Freezing one spin at a time: a lower bound for aniline in the Hubbard model

The molecule is C₆H₇N, with the SMILES Nc1ccccc1. Its seven heavy atoms, numbered in that order, have one π orbital each, and the seven bonds are 1–2–…–7 and 2–7. The Hamiltonian is H = −t Σ hᵢⱼ + Σ εᵢnᵢ + U Σ nᵢ↑nᵢ↓, where hᵢⱼ = Σσ (c†ᵢσ cⱼσ + h.c.) hops along a bond. Here t = 1 and U = 2, so energies are in units of t. The site energy εᵢ is −2.5 on nitrogen 1, and 0 elsewhere.

We bound E₀, the lowest energy of this finite lattice model with eight π electrons, from below using only 7×7 matrices.

Bounds are rounded outwards (lower ones down, upper ones up), unless marked “about”. Gaps and percentages come from the printed numbers.

The Hückel levels are −2.961, −1.860, −1, −0.814, 1, 1.094 and 2.041, so eight free electrons close a shell below a gap of 1.814. Minimizing the one-body part and the interaction separately gives about −11.27. From above, the best determinant found gives −8.350 and a Lanczos vector of spin 0 over 1225 determinants gives E₀ ≤ −8.746, a correlation energy of 0.396.

Every multiplet has a state with four electrons of each spin. Write H = H↑ + H↓, where H↑ has the up spins' one-body terms and half of the interaction. The down electrons don't move in H↑ (a Falicov–Kimball model), so its minimum is found by freezing them on four atoms, raising those by 1, and filling the lowest four levels. H↓ has the same minimum. There are 35 patterns, in 21 symmetry classes, and all were bounded in interval arithmetic in <0.01 s. These are the lowest eight and the highest two. A bond is cut if just one of its ends holds a frozen electron.

frozen on | equivalent patterns | bonds cut | moving electrons there | energy ≥
{2, 4, 5, 6} | 1 | 5 | 1.62 | −4.8404
{2, 3, 4, 6} | 2 | 5 | 1.63 | −4.8330
{2, 3, 5, 7} | 1 | 5 | 1.65 | −4.7990
{2, 3, 5, 6} | 2 | 5 | 1.72 | −4.7729
{3, 4, 5, 7} | 2 | 4 | 1.67 | −4.7685
{2, 3, 4, 5} | 2 | 3 | 1.74 | −4.7553
{2, 3, 4, 7} | 2 | 3 | 1.75 | −4.7467
{3, 4, 6, 7} | 1 | 4 | 1.75 | −4.7337
{1, 3, 4, 7} | 2 | 5 | 2.15 | −4.2942
{1, 3, 4, 5} | 2 | 3 | 2.22 | −4.2706

With {2, 4, 5, 6} frozen, the filled levels are −2.829, −1.319, −0.618 and −0.074, and the next is 1.618. Before rounding, the filled levels add up to the table's first energy, so E₀ ≥ 2×(−4.8404) = −9.6808. That closes 63% of the distance from −11.27 to the upper bound and leaves 236% of the correlation energy.

Nothing yet makes the frozen and the moving electrons share one density, as the two spins do at Sᶻ = 0 in any multiplet. Adding Σ wᵢ(nᵢ↑ − nᵢ↓) to H↑ and subtracting it from H↓ leaves H unchanged, and keeps the halves mirror images. A moving electron now pays wᵢ and a frozen one −wᵢ. The table gives mean densities per spin and atom for the pattern above, each rounded on its own, and tuned values of w, with w₁ = 0.

equivalent atoms | frozen | moving | trial state | w
1 | 0 | 0.97 | 0.95 | 0
2 | 1 | 0.33 | 0.49 | −0.39
3, 7 | 0 | 0.71 | 0.52 | −0.33
4, 6 | 1 | 0.38 | 0.51 | −0.37
5 | 1 | 0.52 | 0.51 | −0.38

lowest patterns now | bonds cut | filled levels' sum ≥ | Σw over the pattern | energy ≥
{2, 3, 5, 7} | 5 | −5.8989 | −1.43 | −4.4689
{1, 3, 5, 7} | 7 | −5.5034 | −1.04 | −4.4634
{3, 4, 5, 7} | 4 | −5.8719 | −1.41 | −4.4619
{2, 3, 4, 6} | 5 | −5.9205 | −1.46 | −4.4605
{1, 2, 4, 6} | 6 | −5.5870 | −1.13 | −4.4570
{3, 4, 6, 7} | 4 | −5.8354 | −1.4 | −4.4354

So E₀ ≥ 2×(−4.4689) = −8.9378, and the gap shrinks by 79%, to 48% of the correlation energy. For other electron numbers N the same steps give:

U | N | a lowest pattern at w = 0 | bonds cut | E₀ ≥ | with tuned w | E₀ ≤ (determinant)
2 | 6 | {2, 3, 5} | 5 | −10.351 | −9.291 | −8.756
2 | 10 | {2, 3, 4, 5, 7} | 3 | −4.978 | −4.652 | −4.197